Casimir bounds for Fe₃V as a sulfide-bridged chain

Site 1 is V³⁺ (s = 1); sites 2, 4 are Fe³⁺ (s = 5/2); site 3 is Fe²⁺ (s = 2). H = Σ J Sᵢ·Sⱼ over 3 bonds (model values, cm⁻¹):
J = 250 on 2–3, 3–4
J = 200 on 1–2
Bound E₀, the lowest of its 540 energies, by splitting H into solvable pieces.

Bounds are rounded outwards (lower ones down, upper ones up). Gaps, the slack and its shares come from the printed numbers.

If H is a sum of pieces, E₀ is at least the sum of their lowest eigenvalues. S(A) sums the spins on the sites A, so S(A)² = Σ s(s+1) + 2Σ Sᵢ·Sⱼ. Two such spins of sizes a and b, coupled to c (written a ⊗ b → c), have S(A)·S(B) = [c(c+1) − a(a+1) − b(b+1)]/2.

Minimizing each bond, E₀ ≥ −200×1×(5/2 + 1) − 2×250×2×(5/2 + 1) = −4200. That would need S₃·S(2,4) = −2×7 = −14, below its minimum −12.

A star is a site with some of its neighbours. A linear program shares the couplings among stars:
  250 S₃·S(2,4) ≥ −250×2×(5 + 1) = −3000
  200 S₁·S₂ ≥ −200×1×(5/2 + 1) = −700
So E₀ ≥ −3000 − 700 = −3700.

Any state's mean energy bounds E₀ from above. A collinear state with 2, 4 down satisfies every bond and gives −2×1250 − 500 = −3000. In a coupled state Sᵢ acts as gᵢS(A) (projection theorem), with g = 1 at first. Joining A to B adds the energy K times the product S(A)·S(B), where K = Σ J gᵢgⱼ over the bonds between them:
  Align S(1,3) to 3: g = 1/3 for s = 1 and 2/3 for s = 2.
  Align S(2,4) to 5: g = 1/2.
  S(1,3) with S(2,4), 3 ⊗ 5 → 2: product (6 − 12 − 30)/2 = −18, K = 200×(1/3)×(1/2) + 2×250×(1/2)×(2/3) = 200, energy −3600.
So E₀ ≤ −3600, with S = 2.

method | certified E₀ | relative gap to −3646.5
3 bonds | ≥ −4200.0 | 15%
+ 2 stars | ≥ −3700.0 | 1.5%
+ mixtures of S(A)², S(B)², S(A)·S(B) (<0.1 s) | ≥ −3700.0 | 1.5%
SDP, ⟨O†O⟩ ≥ 0 for O linear in the spins (6 moments, <0.1 s) | ≥ −4459.6 | 22%
SDP, O quadratic (27 moments, <0.1 s) | ≥ −3648.0 | 0.041%
collinear | ≤ −3000.0 | 18%
coupled | ≤ −3600.0 | 1.3%
diagonalization (blocks ≤ 14, <0.1 s) | −3646.6 to −3646.5 | 0

Uncertified ⟨Sᵢ·Sⱼ⟩ in the ground state (coupled state in brackets): −3.36 (−3.00) on 1–2, −5.84 (−6.00) on 2–3, −6.06 (−6.00) on 3–4. The last split's slack, −3646.5 + 3700 = 53.5, divides among its pieces by how far their means in that state (from unrounded correlations) exceed their minima:
piece | mean | minimum | share
200 S₁·S₂ | −671.3 | −700 | 54%
250 S₃·S(2,4) | −2975.2 | −3000 | 46%

Diagonalization finds S = 2 for the ground state. It puts other total spins, led by 3, above −3241.0, so at least 405.5 cm⁻¹ higher.